Four estimates tested against bounds for the spin-1/2 XXZ model on two squares that share a corner

The bonds ⟨ij⟩ are 1–2, 1–3, 2–4, 3–4, 4–5, 4–6, 5–7, 6–7. H = Σ J [SᵢˣSⱼˣ + SᵢʸSⱼʸ + Δ SᵢᶻSⱼᶻ], in the sector whose total Sᶻ is N below its maximum. On which side of the lowest eigenvalue E₀ do the usual estimates from three moments of a state φ fall?
  (a) N = 3; J = 8 on 1–2, 1–3, 5–7, 6–7 and 4 elsewhere; Δ = 2; φ is built from a configuration of lowest energy
  (b) N = 3; J = 8 on 1–2, 1–3, 5–7, 6–7 and 4 elsewhere; Δ = −1/2; φ is built from a configuration of lowest energy

Bounds are rounded outwards (lower ones down, upper ones up), while estimates and Ritz values are rounded to the nearest. Percentages come from the rounded numbers as printed.

(a) Turn sites 1, 4 and 7 by π about z, which reverses the sign of the transverse terms (Marshall). No off-diagonal element is positive, so by Perron–Frobenius some ground state is nonnegative and has every symmetry. Up to the site permutations (1 7)(2 5 3 6) and (2 3), the amplitudes (with their weights) are ψ₁ on ↓↓↓↑↑↑↑ (2), ψ₂ on ↓↓↑↓↑↑↑ (4), ψ₃ on ↓↓↑↑↓↑↑ (8), ψ₄ on ↓↓↑↑↑↑↓ (4), ψ₅ on ↓↑↑↓↓↑↑ (4), ψ₆ on ↓↑↑↓↑↑↓ (1), ψ₇ on ↓↑↑↑↓↓↑ (2), ψ₈ on ↑↓↓↓↑↑↑ (2), ψ₉ on ↑↓↓↑↓↑↑ (4), ψ₁₀ on ↑↓↑↓↓↑↑ (4). The weight w counts the configurations that share an amplitude. H is symmetric for the squared norm Σ wψ², and ⟨H⟩ = Σ wψ(Hψ)/Σ wψ². On the amplitudes, H acts as
  (Hψ)₁ = 16ψ₁ − 4ψ₂
  (Hψ)₂ = −2ψ₁ + 4ψ₂ − 4ψ₃ − 4ψ₈
  (Hψ)₃ = −2ψ₂ − 4ψ₄ − 2ψ₅ − 4ψ₉
  (Hψ)₄ = −8ψ₃ − 4ψ₄ − 2ψ₆ − 4ψ₇
  (Hψ)₅ = −4ψ₃ − 12ψ₅ − 4ψ₆ − 2ψ₇ − 8ψ₁₀
  (Hψ)₆ = −8ψ₄ − 16ψ₅ − 24ψ₆
  (Hψ)₇ = −8ψ₄ − 4ψ₅ − 16ψ₇ − 8ψ₉
  (Hψ)₈ = −8ψ₂ − 4ψ₉
  (Hψ)₉ = −8ψ₃ − 4ψ₇ − 2ψ₈ − 12ψ₉ − 4ψ₁₀
  (Hψ)₁₀ = −8ψ₅ − 4ψ₉

φ = (0, 0, 0, 0, 0, 1, 0, 0, 0, 0) has Hφ = (0, 0, 0, −2, −4, −24, 0, 0, 0, 0) and H²φ = (0, 0, 16, 56, 144, 656, 32, 0, 0, 32). Its means of H, H² and H³ are −24, 656, −18496, so its energy is η = −24, with variance σ² = 80 and third central moment κ = 1088. In the span of φ and Hφ, the Ritz values are η + y ± √(y² + σ²) with y = κ/(2σ²), here −86/5 ± √(1156/25 + 80) ≈ −28.436, −5.964, and φ's squared overlap with the lower state is p = [1 + y/√(y² + σ²)]/2 ≈ 0.803.

For any positive ψ, the lowest level is a weighted average of the entry-by-entry ratios Hψ/ψ, as the overlap of ψ with that nonnegative ground state shows. So the least ratio is a lower bound (Barta), while ⟨H⟩ is an upper bound. ψ = (1, 1, 4, 8, 18, 58, 14, 2, 7, 6) gives Hψ = (12, −22, −98, −236, −540, −1744, −416, −36, −200, −172), with ratios of about 12, −22, −24.5, −29.5, −30, −30.07, −29.71, −18, −28.57, −28.67. The least gives E₀ ≥ −872/29 ≥ −30.0690, and ⟨H⟩ = (24 − 88 − 3136 − 7552 − 38880 − 101152 − 11648 − 144 − 5600 − 4128)/(2 + 4 + 128 + 256 + 1296 + 3364 + 392 + 8 + 196 + 144) ≤ −29.7588.

Hence −30.0690 ≤ E₀ ≤ −29.7588, a gap of 5.4% of the trial energy's depth below the best unsymmetrized configuration (at −24). Numerically (uncertified) E₀ ≈ −29.8312, so the lower bound has 77% of the slack.

Set against that enclosure, the estimates from φ (with the Ritz values and p unrounded) are
  Weinstein, η − σ: −32.944, below E₀
  Temple, η − σ²/(β − η) with the upper Ritz value for β: −28.436, above E₀
  Davidson, which multiplies the lower Ritz value's gain on η by 2 − p: −29.311, above E₀
  connected moments, η − σ⁴/κ: −29.882, undecided
Temple's formula has returned the lower Ritz value, an upper bound: it needs a β that is at most the second level.

(b) Now
  (Hψ)₁ = −4ψ₁ − 4ψ₂
  (Hψ)₂ = −2ψ₁ − ψ₂ − 4ψ₃ − 4ψ₈
  (Hψ)₃ = −2ψ₂ − 4ψ₄ − 2ψ₅ − 4ψ₉
  (Hψ)₄ = −8ψ₃ + ψ₄ − 2ψ₆ − 4ψ₇
  (Hψ)₅ = −4ψ₃ + 3ψ₅ − 4ψ₆ − 2ψ₇ − 8ψ₁₀
  (Hψ)₆ = −8ψ₄ − 16ψ₅ + 6ψ₆
  (Hψ)₇ = −8ψ₄ − 4ψ₅ + 4ψ₇ − 8ψ₉
  (Hψ)₈ = −8ψ₂ − 4ψ₉
  (Hψ)₉ = −8ψ₃ − 4ψ₇ − 2ψ₈ + 3ψ₉ − 4ψ₁₀
  (Hψ)₁₀ = −8ψ₅ − 4ψ₉

φ = (1, 0, 0, 0, 0, 0, 0, 0, 0, 0) has Hφ = (−4, −2, 0, 0, 0, 0, 0, 0, 0, 0) and H²φ = (24, 10, 4, 0, 0, 0, 0, 16, 0, 0). Its means of H, H² and H³ are −8/2, 48/2, −272/2, so η = −4, with σ² = 8 and κ = 24. The Ritz values are −5/2 ± √(9/4 + 8) ≈ −5.702, 0.702, and p ≈ 0.734.

ψ = (8, 18, 30, 35, 41, 48, 42, 22, 36, 35) gives Hψ = (−104, −242, −402, −469, −553, −648, −564, −288, −484, −472), with ratios of about −13, −13.44, −13.4, −13.4, −13.49, −13.5, −13.43, −13.09, −13.44, −13.49. The least gives E₀ ≥ −27/2 = −13.5, and ⟨H⟩ = (−1664 − 17424 − 96480 − 65660 − 90692 − 31104 − 47376 − 12672 − 69696 − 66080)/(128 + 1296 + 7200 + 4900 + 6724 + 2304 + 3528 + 968 + 5184 + 4900) ≤ −13.4344.

Hence −13.5 ≤ E₀ ≤ −13.4344, a gap of 0.70% of the trial energy's depth below the best unsymmetrized configuration (at −4). Numerically E₀ ≈ −13.4351, so the lower bound has 99% of the slack.

Set against that enclosure, the estimates from φ (with the Ritz values and p unrounded) are
  Weinstein: −6.828, above E₀
  Temple: −5.702, above E₀
  Davidson: −6.154, above E₀
  connected moments: −6.667, above E₀
Weinstein's interval η ± σ always holds some level, but here not the lowest.